The best order of 6 unequal screened charges in a linear harmonic trap

6 classical particles move on the x axis: 3 of kind A (charge q = 1, trap energy 0.5x²) and 3 of kind B (charge q = 3, trap energy 2x²). A pair at distance r adds qq′ exp(−r)/r. Find the order in the ground state, and enclose its energy E₀.

Bounds, including the cost of other orders, are rounded outwards (lower ones down, upper ones up), and the closest rival's energy down and its slack up. Percentages come from the printed bounds.

Clusters first. Write each trap energy as kx²/2. The k total 15, so Lagrange's identity bounds the trap energy below by Σ_pairs kk′r²/30, and each pair can be minimized alone.
pair | number | energy | best r | minimum
AA | 3 | (1/30)r² + exp(−r)/r | 1.876 | 0.1990
AB | 9 | (2/15)r² + 3 exp(−r)/r | 1.751 | 0.7062
BB | 3 | (8/15)r² + 9 exp(−r)/r | 1.632 | 2.4988
So E₀ ≥ 14.44. The sum of a triple's three such pair energies has the minimum (certified as below) AAA 0.763 (×1), ABA 1.794 (×9), ABB 4.501 (×9), BBB 9.420 (×1). Each pair lies in 4 triples, and dividing the total by 4 gives E₀ ≥ 16.70. The 15 clusters of 4, divided by 6, give 18.75. The 6 clusters of 5, divided by 4, give 20.62.

In a fixed order each pair energy is convex in x′ − x, so it lies above its tangent at trial positions, a constant force qq′ e⁻ʳ(1 + r)/r². The particles then decouple. With G the net force on one from the others, minimizing kx²/2 − Gx gives E ≥ E_trial − Σ (kx − G)²/(2k) for that whole order. Take AABBBA at −2.46, −1.75, −0.87, 0.15, 1.2, 2.26. For each later particle, a row gives the distance, the pair energy and the force on that particle.
A₁ | 0.71, 0.69246, 1.6677 | 1.59, 0.38477, 0.6268 | 2.61, 0.08452, 0.1169 | 3.66, 0.02109, 0.0269 | 4.72, 0.00189, 0.0023
A₂ | 0.88, 1.41403, 3.0209 | 1.9, 0.23616, 0.3605 | 2.95, 0.05323, 0.0713 | 4.01, 0.00452, 0.0056
B₃ | 1.02, 3.18172, 6.3011 | 2.07, 0.54863, 0.8137 | 3.13, 0.0419, 0.0553
B₄ | 1.05, 2.99947, 5.8561 | 2.11, 0.17238, 0.2541
B₅ | 1.06, 0.98054, 1.9056
particle | G | kx | slack
A₁ | −2.4406 | −2.46 | 0.00019
A₂ | −1.7906 | −1.75 | 0.00082
B₃ | −3.5224 | −3.48 | 0.00022
B₄ | 0.6683 | 0.6 | 0.00058
B₅ | 4.8624 | 4.8 | 0.00049
A₆ | 2.2229 | 2.26 | 0.00069
The rows' pair energies sum to 1.18473 + 1.70794 + 3.77225 + 3.17185 + 0.98054, and the trap adds 11.54965. The minimum for AABBBA is therefore in [22.3639, 22.3670].

trial for AABBBA | lower | upper | gap/E₀
equal spacing 0.9 from −2.45, matched to the equilibrium | 18.3 | 23.2 | 22%
equilibrium rounded to 0.1 | 21.58 | 22.45 | 3.9%
equilibrium rounded to 0.01 | 22.3639 | 22.3670 | 0.014%
equilibrium rounded to 0.001 | 22.366545 | 22.366602 | 0.00025%
Measured from the final upper bound, the cluster bounds leave 35%, 25%, 16% and 7.8%.

The closest rival, ABABBA, taken at −2.32, −1.29, −0.54, 0.2, 1.24, 2.28, has the unbalanced forces −0.044, 0.1, 0.076, −0.11, −0.09, 0.048, so it can't go below its energy less its slack, 23.232 − 0.009 = 23.223. Certifying all 10 orders (up to reflection) at their equilibria, in interval arithmetic, took 0.01 s.
rank | order | spacings | E, at least
1 | AABBBA | 0.71, 0.88, 1.02, 1.05, 1.05 | 22.366597
2 | ABABBA | 1.04, 0.75, 0.73, 1.04, 1.05 | 23.231
3 | AAABBB | 0.68, 0.58, 0.79, 1.01, 1.09 | 23.43
4 | AABBAB | 0.70, 0.88, 1.01, 0.75, 0.78 | 23.71
5 | AABABB | 0.70, 0.87, 0.73, 0.72, 1.08 | 23.94
6 | ABABAB | 1.03, 0.74, 0.73, 0.74, 0.77 | 24.60
7 | ABBAAB | 1.04, 1.03, 0.71, 0.49, 0.75 | 24.72
8 | ABAABB | 1.03, 0.72, 0.48, 0.70, 1.07 | 24.95
9 | BAABAB | 0.75, 0.49, 0.70, 0.74, 0.77 | 26.11
10 | BAAABB | 0.74, 0.47, 0.46, 0.69, 1.06 | 26.52
The first equilibrium's energy is at most 22.366598. So 22.366597 ≤ E₀ ≤ 22.366598, and the ground state is AABBBA. Any inequivalent order costs at least 0.86 more, about 3.8% of E₀.